Bounds on the spread of a π₁ hole in 4-chlorophenol

4-Chlorophenol, C₆H₅ClO, is the planar ring C(OH)–CH–CH–C(Cl)–CH–CH, numbered 1 to 6 in that order, with O7 on C1 and Cl8 on C4. The ring atoms lie on a circle in the yz plane, with z pointing from its centre to C1 and numbers increasing from +z towards +y, and outside bonds are radial (120° angles within substituents, O–H turned towards the next ring atom). It has C1–C2 = 1.41, C2–C3 = 1.40, C3–C4 = 1.40, C4–C5 = 1.40, C5–C6 = 1.40, C6–C1 = 1.40, C1–O7 = 1.35, C4–Cl8 = 1.75, O–H = 0.97 and C–H = 1.09 Å. Ĥ is the Coulomb Hamiltonian of 10 π electrons (56 more are frozen) in 8 orbitals: π₁² π₂² π₃² π₄² π₅² of Hartree–Fock (RHF) in cc-pVDZ, and the 3 virtual π combinations closest to the STO-3G space. Its rounded integrals define a finite-basis problem, not the continuum one. Energies are in eV, with totals counted from E(RHF) = −764.502 Eh. The Fock levels are π₁ −16.30 (61% on O7), π₂ −14.36 (34% on Cl8), π₃ −12.26 (53% on Cl8), π₄ −9.64 (26% each on C2 and C6), π₅ −8.51 (26% on C4), π₆ 5.97 (31% on C5), π₇ 6.18 (32% on C1) and π₈ 12.11 (19% on C1). Percentages are uncertified weights of orbitals on atoms and, below, of vectors in excitations i → a of the RHF determinant (only the largest are listed).

ψ is the lowest of 1176 ¹A′ states (in Cs). An electron is suddenly removed from π₁. Bound the probability F(t) that the ion is left less than t above ψ, from k Lanczos steps on the normalized hole state. Their diagonal and off-diagonal elements a_k and b_k are fixed by its first 2k energy moments (ψ comes from an untimed, verified diagonalization). Bounds are rounded outwards. Widths are taken from the printed bounds; other table entries, intermediate steps and diagnostics use unrounded values.

The π₁ spin orbital has occupation 0.9953, and its hole spreads over 2352 ²A″ states with mean a₁ = 16.298, against Koopmans' 16.30. The variance, b₁² = 3.666², is 35% π₁ π₅ → π₇, 7.8% π₁ π₃ → π₇ and 7.2% π₁ π₄ → π₆. By Cantelli, F(12) ≤ 3.666²/(3.666² + 4.298²) ≈ 0.422 and F(24) ≥ 7.702²/(3.666² + 7.702²) ≈ 0.815.

With a₂ = 30.169 and b₂ = 8.554, the orthonormal polynomials at t = 18 are p₁ = 1.702/3.666 = 0.4643 and p₂ = (−12.169×0.4643 − 3.666)/8.554 = −1.0891. So a line at 18 can hold at most 1/(1 + 0.4643² + 1.0891²) ≈ 0.417. It does so when the Lanczos matrix is extended to 3×3 with the diagonal element 18 − 8.554×0.4643/(−1.0891) ≈ 21.6, which gives the rounded weights 0.5586 at 14.2, 0.4164 at 18 and 0.0250 at 36. By the Chebyshev–Markov–Stieltjes inequalities, its weight below t, without and with that line, encloses the true one: F(18) is in [0.558, 0.976]. No gap is needed.

The chain goes on with (a, b) = (34.1, 9.1), (34.8, 16.2), …, and 32 steps take 230 ms. The table bounds F(t), and its last row the most that any cell of a fine partition of the energy axis can hold:
t | k = 1 | k = 2 | k = 4 | k = 8 | k = 16 | k = 32
12 | [0, 0.422] | [0, 0.152] | [0, 0.025] | [0, 0.015] | [0, 0.002] | [0, 0.001]
14 | [0, 0.719] | [0, 0.510] | [0, 0.246] | [0, 0.184] | [0, 0.032] | [0.001, 0.014]
15 | [0, 0.889] | [0, 0.859] | [0, 0.854] | [0.001, 0.838] | [0.041, 0.809] | [0.188, 0.791]
16 | [0, 0.994] | [0.051, 0.967] | [0.386, 0.915] | [0.496, 0.898] | [0.688, 0.848] | [0.764, 0.809]
17 | [0.035, 1] | [0.330, 0.973] | [0.658, 0.925] | [0.716, 0.910] | [0.764, 0.883] | [0.785, 0.847]
18 | [0.177, 1] | [0.558, 0.976] | [0.753, 0.936] | [0.787, 0.922] | [0.803, 0.913] | [0.818, 0.906]
20 | [0.504, 1] | [0.765, 0.981] | [0.823, 0.959] | [0.843, 0.946] | [0.878, 0.930] | [0.899, 0.917]
24 | [0.815, 1] | [0.881, 0.991] | [0.888, 0.988] | [0.908, 0.977] | [0.919, 0.966] | [0.931, 0.953]
any one line | ≤ 1 | ≤ 0.96 | ≤ 0.89 | ≤ 0.86 | ≤ 0.80 | ≤ 0.78

Diagonalization (uncertified) finds the main lines 0.031 at 14.59 (49% π₅² → π₇), 0.74 at 14.94 (68% π₁ hole), 0.043 at 16.60 (40% π₄ π₅ → π₆) and 0.062 at 17.94 (25% π₄ π₅ → π₆). The widest interval left, at t = 15, is 0.06 eV from the line at 14.94. By k = 32, at least 22% of the π₁ hole is provably outside its strongest line.

For each hole, the same bounds on F at a window's two ends bound the weight in it:
hole | occupation | a₁ | b₁ | k | heaviest Ritz line | window | weight in it
π₁ | 0.995 | 16.30 | 3.67 | 32 | 0.745 at 14.91 | 13 to 17 | [0.783, 0.847]
π₂ | 0.990 | 14.56 | 2.94 | 32 | 0.751 at 13.44 | 11 to 15 | [0.775, 0.837]
π₃ | 0.993 | 12.40 | 2.69 | 32 | 0.839 at 11.55 | 10 to 14 | [0.904, 0.914]
π₄ | 0.962 | 10.36 | 3.00 | 32 | 0.931 at 9.59 | 8 to 12 | [0.930, 0.931]
π₅ | 0.965 | 9.13 | 3.09 | 32 | 0.953 at 8.49 | 6 to 10 | [0.952, 0.953]